The 5pσ level of CH⁶⁺ at R = 8 bohr

An electron in ℝ³ has H = −½Δ − 6/r_A − 1/r_B in atomic units, with A and B fixed 8 apart. In ξ = (r_A+r_B)/8 and η = (r_B−r_A)/8, 5pσ has axial angular momentum m = 0, 3 nodes in ξ and one node in η. We enclose the 5pσ eigenvalue E.

Bounds are rounded outwards (lower ones down, upper ones up). Gaps and percentages come from the printed numbers, unless stated otherwise.

At R = 0 the level is the 5p state of charge 7, at −49/50. 4sσ and 5pσ never cross, so at large R they end at −9/8 (n = 4 on A) and −18/25 (n = 5 on A), 5pσ with parabolic numbers n₁ = 3, n₂ = 1. The multipole series −18/25 − 1/R + 5/(2R²) estimates −0.8059, without proof.

With E = −(1/32)p², 2r_Ar_B(H−E) splits into
X = −∂(ξ²−1)∂ + p²(ξ²−1) − 56ξ on ξ > 1 and Y = −∂(1−η²)∂ + p²(1−η²) − 40η on |η| < 1.
Let α be X's fourth eigenvalue, and β Y's second. Both grow with p, and they cancel at the p of 5pσ. So any p and λ with α ≥ λ ≥ −β prove E ≥ −(1/32)p², and the reverse inequalities prove the reverse.

For a lower bound take p = 5.12 and λ = 3.3, and put ν = 56/2p = 175/32 and x = 10.24(ξ−1). Expand in Laguerre functions, f = e^(−x/2) Σ cₖLₖ(x). X is the diagonal 20.48(k+1/2) − ν(ν−1) − 56, plus D†D with D = x d/dx + x/2 − 143/32. D†D is a sum of squares that link neighbouring k. Dropping the squares that reach k ≥ 5 can only lower X − 3.3. It leaves a diagonal tail ≥ 28.9 and this form, exact in the proof and rounded here:
−73.50c₀² − 53.02c₁² − 32.54c₂² − 12.06c₃² + 8.422c₄² + (4.469c₀ + c₁)² + (3.469c₁ + 2c₂)² + (2.469c₂ + 3c₃)² + (1.469c₃ + 4c₄)².
Gaussian elimination, here and below on the exact form, gives the pivots −53.5 (c₀), −39.6 (c₁), −21.2 (c₂), 1.68 (c₃), 3.91 (c₄). Each negative one counts an eigenvalue under λ, and with 3 negative pivots, α ≥ 3.3.

On series Σ (2l+1)uₗPₗ(η) of Legendre polynomials, Y + 3.3 has the form Σ [(2l+1)(l²+l−36.7)uₗ² + 40(l+1)(uₗ−uₗ₊₁)² + 26.2144(l+1)(l+2)(uₗ−uₗ₊₂)²/(2l+3)]. Dropping the squares that reach l ≥ 9 leaves a tail ≥ 53.3 and this symmetric 9×9 band matrix:
l | diagonal | to l+1 | to l+2 | pivot
0 | 20.78 | −40 | −17.48 | 20.8
1 | 47.36 | −80 | −31.46 | −29.7
2 | 108.9 | −120 | −44.94 | 530
3 | 196.8 | −160 | −58.25 | 230
4 | 326.1 | −200 | −71.49 | 211
5 | 509.2 | −240 | −84.69 | 221
6 | 758.3 | −280 | −97.87 | 266
7 | 974.2 | −320 | – | 330
8 | 1018 | – | – | 316
With one negative pivot, β ≥ −3.3 and E ≥ −(1/32)(5.12)² ≥ −0.820.

For an upper bound keep every square, but set the coefficients with k ≥ 5 or l ≥ 9 to zero, which can only raise α and β. At p = 5.08, λ = 3 and ν = 700/127, X − 3 gives
−73.71c₀² − 53.39c₁² − 33.07c₂² − 12.75c₃² + 7.572c₄² + (4.512c₀ + c₁)² + (3.512c₁ + 2c₂)² + (2.512c₂ + 3c₃)² + (1.512c₃ + 4c₄)² + (0.5118c₄)²,
with pivots −53.4 (c₀), −39.7 (c₁), −21.5 (c₂), 1.18 (c₃), −7.25 (c₄), so α < 3. Y + 3 gives Σ [(2l+1)(l²+l−37)uₗ² + 40(l+1)(uₗ−uₗ₊₁)² + 25.8064(l+1)(l+2)(uₗ−uₗ₊₂)²/(2l+3)]:
l | diagonal | to l+1 | to l+2 | pivot
0 | 20.20 | −40 | −17.20 | 20.2
1 | 45.97 | −80 | −30.97 | −33.2
2 | 106.4 | −120 | −44.24 | 483
3 | 193.3 | −160 | −57.35 | 222
4 | 321.6 | −200 | −70.38 | 200
5 | 503.7 | −240 | −83.37 | 197
6 | 751.7 | −280 | −96.34 | 192
7 | 1078 | −320 | – | 135
8 | 1494 | – | – | −628
With 2 negative pivots, β < −3 and E < −0.806.

Keeping N Laguerre and L Legendre terms, and tuning p, gives these bounds on E. The spreads are the distances between the two bounds on α, and on β, at the true p.
N | L | α spread | β spread | lower | upper | gap/(−E) | time
0 | 0 | – | – | −1.74 | none | – | 5 ms
5 | 3 | 0.01 | 54 | −1.27 | −0.53 | 91% | 10 ms
5 | 5 | 0.01 | 14 | −0.924 | −0.728 | 24% | 10 ms
5 | 7 | 0.01 | 4 | −0.853 | −0.800 | 6.5% | 8 ms
5 | 9 | 0.01 | 0.2 | −0.8140 | −0.8108 | 0.39% | 7 ms
5 | 11 | 0.01 | 0.004 | −0.81152 | −0.81130 | 0.027% | 10 ms
6 | 13 | 3×10⁻⁵ | 3×10⁻⁵ | −0.81139012 | −0.81138942 | 8.6×10⁻⁵% | 10 ms
8 | 15 | 6×10⁻⁹ | 9×10⁻⁸ | −0.8113896015 | −0.8113896002 | 1.6×10⁻⁷% | 10 ms
The first row, with no squares, solves 14p + 28/p − 784/p² = 94. With long cuts but one whole group of squares omitted, the bound is −1.28 without 40(1−η) (58% too low), −1.01 without p²(1−η²) (24% too low) and −0.961 without D†D (18% too low). The estimate −0.8059 was 0.68% too high.

Uncertified, the eigenfunctions of X and Y for 5pσ have ⟨ξ⟩ = 1.660, ⟨ξ²⟩ = 3.063, ⟨η⟩ = 0.751 and ⟨η²⟩ = 0.595. So ⟨1/r_A⟩ = (1/4)(1.660 + 0.751)/(3.063 − 0.595) = 0.244, ⟨1/r_B⟩ = (1/4)(1.660 − 0.751)/(3.063 − 0.595) = 0.0921. Their unrounded values give ⟨−½Δ⟩ = 0.746 and, by the virial theorem, dE/dR = 0.0081.

Changing the number of η nodes from 1, cuts that reach a gap of 0.01% before rounding give:
level | ξ, η nodes | p | N | L | E
4sσ | 3, 0 | 6.2 | 5 | 10 | [−1.2160, −1.2159]
5pσ | 3, 1 | 5.1 | 6 | 11 | [−0.81144, −0.81138]
6dσ | 3, 2 | 4.4 | 6 | 12 | [−0.59343, −0.59340]
7fσ | 3, 3 | 3.9 | 7 | 12 | [−0.46456, −0.46451]
8gσ | 3, 4 | 3.5 | 7 | 13 | [−0.38591, −0.38587]